Li₄¹⁰⁺ as a chain of two pairs: a lower bound from the local energy of a Jastrow function, built term by term from a shortlist

Two electrons move around these fixed nuclei, with positions (x, y, z) in bohr:
  1: charge 3 at (0, 0, −2.45)
  2: charge 3 at (0, 0, −1.05)
  3: charge 3 at (0, 0, 1.05)
  4: charge 3 at (0, 0, 2.45)
E is the ground-state energy. In atomic units, without the constant repulsion between the nuclei, H = −∇²/2 + V, where ∇ acts on the coordinates of both electrons, u is the distance between them, and V is 1/u plus the sum over electrons and nuclei of −(charge)/(distance). Write Δ for ∇².
A variational calculation with many Gaussians gives −17.656, a little above E (computed). The task is to prove a lower bound without a basis set.

Terms that are alike share a coefficient, and are written as sums:
  Σ is over all the nuclei
  Σ_A is over nuclei 1 and 4
  Σ_B is over nuclei 2 and 3
  Σ_K is over the pairs (1, 2) and (4, 3), 1.4 apart
  Σ_L is over the pair (2, 3), 2.1 apart
Inside a sum, a is an electron's distance from the first nucleus and b from the second. So |∇a| = 1 and Δa = 2/a, and c = ∇a·∇b is the cosine of the angle between the directions to the two nuclei. Also r² = x² + y² + z². A term for one electron stands for its sum over both.
Terms for both electrons depend on u and, inside a sum, on the electrons' distances a₁ and a₂ from the nucleus, on Hylleraas's coordinates s = a₁ + a₂ and t = a₁ − a₂, and on the scalar product h of their positions measured from it. In those terms p = a₁a₂, and c is instead h/p, the cosine of the angle between the electrons. Then
  |∇s|² = 2, |∇t|² = 2, |∇u|² = 2, |∇h|² = (s² + t²)/2, ∇s·∇t = 0, ∇s·∇u = s(1 − c)/u, ∇s·∇h = sc, ∇t·∇u = t(1 + c)/u, ∇t·∇h = −tc, ∇u·∇h = −u, Δs = 2s/p, Δt = −2t/p, Δu = 4/u, Δh = 0.

The local energy of φ = exp(−S) is
  W = Hφ/φ = V + ΔS/2 − |∇S|²/2.
For any state ψ, integration by parts gives ⟨ψ|H − W|ψ⟩ = ∫|∇ψ − ψ∇φ/φ|²/2 ≥ 0, so E ≥ inf W (Barta's inequality). Here S must be finite inside the region. It may have cusps, but no kink across a surface, which would add a delta function to W. W is concave in the coefficients of S, so optimizing them is a convex problem with one constraint for each configuration, and only a few constraints are active. Adding a multiple of f to S changes W at the rate Δf/2 − ∇S·∇f. It can raise the best bound by at most its coefficient times the sum of these rates, weighted by the active constraints' Lagrange multipliers. Limits are for ε → 0⁺. Where W diverges, the constraint is that its leading coefficient is not negative, and the rates are those of that coefficient. The rates use the printed coefficients. Multipliers and optimized values are only computed. The multipliers add up to 1, apart from those where W diverges, and negligible ones are left out. “Proved” means that W ≥ the bound was verified for all configurations by interval arithmetic on boxes, with 1/r as a coordinate far away, and with each pole bounded through its coefficient. In six dimensions that is costly, so only the last S is proved. To keep it affordable, the optimization holds the coefficient of each pole at a nucleus above 0.036, and that of 1/u above 0.15. The proved bound is rounded down, and the gaps and the final percentage come from the printed energies.

Start with S = α Σ_A(a) + β Σ_B(a), a product of orbitals on all the nuclei. W's poles at the nuclei must not be negative, so α ≥ 3 and β ≥ 3. But far away all the ∇a are parallel, so |∇S|² tends to at least 288, and the best bound is only −144. S needs each cusp only near its own nucleus.

The first new term comes from a scan of logarithms and reciprocals of sums over the nuclei, with constants sized from the charges and the variational calculation. Every candidate in turn is added, with all the coefficients roughly optimized, and one is picked by how much of the gap to the computed E it closes, with a penalty for its length. The other candidates shown are sampled afterwards, favouring those that gain, but leaving out any that beat it or nearly tie.

Round 1. About 40 candidates are tried for a term γf, including these:
  f = ln(0.5 Σ_A(exp(−6a)) + Σ_B(exp(−6a))).
  f = ln(Σ(exp(−6a))), for which, with m for the sum, ∇m = Σ((−6 exp(−6a))∇a), Δm = Σ((36 − 12/a) exp(−6a)) and Δf = Δm/m − |∇m|²/m².
  f = ln(Σ(exp(−2.5a))), for which, with m for the sum, ∇m = Σ((−2.5 exp(−2.5a))∇a), Δm = Σ((6.25 − 5/a) exp(−2.5a)) and Δf = Δm/m − |∇m|²/m².
With all the coefficients optimized again:
  f | best γ | bound
  ln(0.5 Σ_A(exp(−6a)) + Σ_B(exp(−6a))) | −0.46 | −26.2
  ln(Σ(exp(−6a))) | −0.45 | −26.2
  ln(Σ(exp(−2.5a))) | −1.3 | −18.6
Keep ln(Σ(exp(−2.5a))), so that S = α Σ_A(a) + β Σ_B(a) + γ ln(Σ(exp(−2.5a))).
Refined further, the optimum has γ ≈ −1.29, β ≈ −0.0762 and α ≈ 0.332, and before rounding gives inf W ≈ −18.59 (computed), which leaves a gap of 0.93 to the computed E.
At the optimum, the active constraints are:
  (1) electron 1 at (0.47, 0, −1.6), 0.72 from nucleus 2; electron 2 at (−0.46, 0, 1.61), 0.72 from nucleus 3; u ≈ 3.3: multiplier 1
  (2) electron 1 at (ε, 0, 1.05), on nucleus 3; electron 2 at (0.8/ε, 0, 0.6/ε), far away: εW → β − 2.41γ − 3 (to three digits), multiplier 1.7

Later terms often gain nothing until others are there, so a larger search, which is not shown, first makes a shortlist. From about 220 simple terms, sized in the same way, it adds many to S, picking each to reduce the mean square of W's shortfall below a goal near the computed E. It then drops the least useful of them until 10 are left, and repeats the adding and dropping twice more.
The later rounds go back to the S of round 1, and only decide in what order to add these terms, and when to stop. Each optimizes roughly with every unused one, then fully with the three that look best, and keeps the best of those. Their pairs are tried too, and the best pair is kept instead if it does clearly better and none of the three gains much alone. Only then are the pairs shown, without near-ties. A few other terms are drawn at random for comparison. They are never kept, and are left out if they nearly tie with the best of the three, or beat it.

Round 2. The shortlist has 10 candidates for a term δf, and these look best:
  f = Σ_K((a − b)⁴), Δf = Σ_K(8(a − b)³/a − 8(a − b)³/b + 24(1 − c)(a − b)²).
  f = ln(1.5 Σ_A(exp(−3a)) + Σ_B(exp(−3a))).
  f = Σ_L(ln(0.5 + (a − b)²)), Δf = Σ_L(4(a − b)/(a(0.5 + (a − b)²)) − 4(a − b)/(b(0.5 + (a − b)²)) + 4(1 − c)/(0.5 + (a − b)²) + 8(a − b)²(c − 1)/(0.5 + (a − b)²)²).
Others, for comparison:
  f = Σ_B(h/(0.3 + s)³), Δf = Σ_B(−6hs/(p(0.3 + s)⁴) − 6sc/(0.3 + s)⁴ + 24h/(0.3 + s)⁵).
  f = Σ_A(u³/(1 + s)³), Δf = Σ_A(24u/(1 + s)³ − 18su(1 − c)/(1 + s)⁴ − 6su³/(p(1 + s)⁴) + 24u³/(1 + s)⁵).
With all the coefficients optimized again:
  f | rates at (1), (2) | weighted sum | best δ | bound
  Σ_K((a − b)⁴) | 1.8, −11 | −17 | −0.0087 | −18.45
  ln(1.5 Σ_A(exp(−3a)) + Σ_B(exp(−3a))) | 5.76, −2.93 | 0.78 | 1.0 | −18.22
  Σ_L(ln(0.5 + (a − b)²)) | −0.41, −0.86 | −1.9 | −0.092 | −18.43
  Σ_B(h/(0.3 + s)³) | 0.13, 0 | 0.13 | 0.089 | −18.58
  Σ_A(u³/(1 + s)³) | −0.21, 0 | −0.21 | no gain (meaning under about 1% of what is left to gain)
Keep ln(1.5 Σ_A(exp(−3a)) + Σ_B(exp(−3a))), so that S = α Σ_A(a) + β Σ_B(a) + γ ln(Σ(exp(−2.5a))) + δ ln(1.5 Σ_A(exp(−3a)) + Σ_B(exp(−3a))).
Refined further, the optimum has δ ≈ 1.02, γ ≈ −2.5, β ≈ −0.00757 and α ≈ 0.227, and before rounding gives inf W ≈ −18.22 (computed), which leaves a gap of 0.56.
At the optimum, the active constraints are:
  (1) electron 1 at (0.39, 0, −1.17), 0.41 from nucleus 2; electron 2 at (−0.42, 0, 1.93), 0.67 from nucleus 4; u ≈ 3.2: multiplier 0.63
  (2) electron 1 at (−0.4, 0, 1.19), 0.42 from nucleus 3; electron 2 at (0.4, 0, −1.19), 0.42 from nucleus 2; u ≈ 2.5: multiplier 0.37
  (3) electron 1 at (ε, 0, 1.05), on nucleus 3; electron 2 at (0.8/ε, 0, 0.6/ε), far away: εW → β − 2.41γ − 2.93δ − 3 (to three digits), multiplier 1.3

Round 3. The shortlist has nine candidates for a term ηf, and these look best:
  f = Σ_L(1/(a² + b²)), Δf = Σ_L(−12/(a² + b²)² + 8a²/(a² + b²)³ + 8b²/(a² + b²)³ + 16abc/(a² + b²)³).
  f = Σ_L(ln(0.5 + (a − b)²)).
  f = Σ_L(ln(a + b)), Δf = Σ_L(2/(a(a + b)) + 2/(b(a + b)) − 2(1 + c)/(a + b)²).
Others, for comparison:
  f = Σ_L(ab/(0.1 + a + b)), Δf = Σ_L(2a/(b(0.1 + a + b)) + 2b/(a(0.1 + a + b)) + 2c/(0.1 + a + b) − 2a(2 + c)/(0.1 + a + b)² − 2b(2 + c)/(0.1 + a + b)² + 4ab(1 + c)/(0.1 + a + b)³).
  f = Σ_A(t²/(1 + s + u)²), Δf = Σ_A(4/(1 + s + u)² − 4t²/(p(1 + s + u)²) − 8t²(2 + c)/(u(1 + s + u)³) − 4st²/(p(1 + s + u)³) + 12st²(1 − c)/(u(1 + s + u)⁴) + 24t²/(1 + s + u)⁴).
  f = ln(0.05 + r²), Δf = 6/(0.05 + r²) − 4r²/(0.05 + r²)².
  f = z²/(0.5 + r²)², Δf = 2/(0.5 + r²)² − 28z²/(0.5 + r²)³ + 24r²z²/(0.5 + r²)⁴.
With all the coefficients optimized again:
  f | rates at (1), (2), (3) | weighted sum | best η | bound
  Σ_L(1/(a² + b²)) | 0.24, 0.46, 0 | 0.32 | 0.37 | −18.12
  Σ_L(ln(0.5 + (a − b)²)) | −0.48, −0.70, −0.86 | −1.7 | −0.13 | −18.04
  Σ_L(ln(a + b)) | −0.60, −1.4, 0.48 | −0.27 | −0.51 | −18.12
  Σ_L(ab/(0.1 + a + b)) | −0.42, −1.2, 0.95 | 0.53 | 0.10 | −18.19
  Σ_A(t²/(1 + s + u)²) | −0.0027, −0.046, 0 | −0.019 | −1.1 | −18.21
  ln(0.05 + r²) | −1.6, −3.5, 0 | −2.3 | −0.022 | −18.17
  z²/(0.5 + r²)² | 0.31, 0.64, 0 | 0.43 | 0.11 | −18.18
Keep Σ_L(ln(0.5 + (a − b)²)), so that S = α Σ_A(a) + β Σ_B(a) + γ ln(Σ(exp(−2.5a))) + δ ln(1.5 Σ_A(exp(−3a)) + Σ_B(exp(−3a))) + η Σ_L(ln(0.5 + (a − b)²)).
Refined further, the optimum has η ≈ −0.133, δ ≈ 1.01, γ ≈ −2.41, β ≈ 0.0637 and α ≈ 0.19, and before rounding gives inf W ≈ −18.04 (computed), which leaves a gap of 0.38.
At the optimum, the active constraints are:
  (1) electron 1 at (−0.41, 0, 1.13), 0.42 from nucleus 3; electron 2 at (0.41, 0, −1.13), 0.42 from nucleus 2; u ≈ 2.4: multiplier 0.75
  (2) electron 1 at (−0.07, 0, 0.54), 0.51 from nucleus 3; electron 2 at (0.37, 0, −1.89), 0.67 from nucleus 1; u ≈ 2.5: multiplier 0.18
  (3) electron 1 at (0, 0, 2.61), 0.16 from nucleus 4; electron 2 at (0, 0, −0.53), 0.52 from nucleus 2; u ≈ 3.1: multiplier 0.07
  (4) electron 1 at (ε, 0, 1.05), on nucleus 3; electron 2 at (0.8/ε, 0, 0.6/ε), far away: εW → β − 2.41γ − 2.93δ − 0.855η − 3 (to three digits), multiplier 1.2
  (5) electron 1 at (ε, 0, 2.45), on nucleus 4; electron 2 at (0.37, 0, −1.12), 0.38 from nucleus 2; u ≈ 3.6: εW → α − 2.43γ − 2.97δ − 3 (to three digits), multiplier 0.071

Round 4. The shortlist has eight candidates for a term ζf, and these look best:
  f = u/(1 + u), Δf = 4/(u(1 + u)) − 8/(1 + u)² + 4u/(1 + u)³.
  f = Σ_K(a/(1 + b)), Δf = Σ_K(2/(a(1 + b)) − 2a/(b(1 + b)²) − 2c/(1 + b)² + 2a/(1 + b)³).
  f = Σ_L(1/(0.05 + ab)), Δf = Σ_L(−2a/(b(0.05 + ab)²) − 2b/(a(0.05 + ab)²) − 2c/(0.05 + ab)² + 2a²/(0.05 + ab)³ + 2b²/(0.05 + ab)³ + 4abc/(0.05 + ab)³).
Others, for comparison:
  f = ln(0.7 Σ_A(exp(−3a)) + Σ_B(exp(−3a))).
  f = Σ_K(ab/(a + b)), Δf = Σ_K(2a/(b(a + b)) + 2b/(a(a + b)) + 2c/(a + b) − 2a(2 + c)/(a + b)² − 2b(2 + c)/(a + b)² + 4ab(1 + c)/(a + b)³).
With all the coefficients optimized again:
  f | rates at (1), (2), (3), (4), (5) | weighted sum | best ζ | bound
  u/(1 + u) | −0.20, 0.21, −0.033, 0, 0 | −0.11 | −0.15 | −18.02
  Σ_K(a/(1 + b)) | 1.9, −0.44, 0.091, −1.4, 0.42 | −0.30 | no gain
  Σ_L(1/(0.05 + ab)) | 15, 3.1, 3.1, −840, 0 | −1000 | −0.000049 | −18.00
  ln(0.7 Σ_A(exp(−3a)) + Σ_B(exp(−3a))) | 4.0, 4.6, −5.1, −3.0, −2.9 | −0.33 | −0.066 | −18.03
  Σ_K(ab/(a + b)) | −1.77, 0.833, 1.22, 1.00, 1.00 | 0.18 | no gain
Keep Σ_L(1/(0.05 + ab)), so that S = α Σ_A(a) + β Σ_B(a) + γ ln(Σ(exp(−2.5a))) + δ ln(1.5 Σ_A(exp(−3a)) + Σ_B(exp(−3a))) + η Σ_L(ln(0.5 + (a − b)²)) + ζ Σ_L(1/(0.05 + ab)).
Refined further, the optimum has ζ ≈ −0.000049, η ≈ −0.137, δ ≈ 0.85, γ ≈ −2.21, β ≈ 0.0438 and α ≈ 0.231, and before rounding gives inf W ≈ −18 (computed), which leaves a gap of 0.34.
The search went on, but no later round gained much on its own, so the rest of the shortlist is left unused, although the whole of it had given a higher bound.

With the coefficients rounded one at a time, optimizing the rest again, and with room left for the interval arithmetic,
  S = 0.22 Σ_A(a) + 0.05 Σ_B(a) − 2.144 ln(Σ(exp(−2.5a))) + 0.8 ln(1.5 Σ_A(exp(−3a)) + Σ_B(exp(−3a))) − 0.137 Σ_L(ln(0.5 + (a − b)²)) − 0.00005 Σ_L(1/(0.05 + ab))
is proved to give E ≥ −18.07. Less room was tried first, but a trial run of the proof failed or looked too costly. Without the electrons' repulsion the energy would be −18.139 (computed), so the bound recovers about 14% of what the repulsion adds.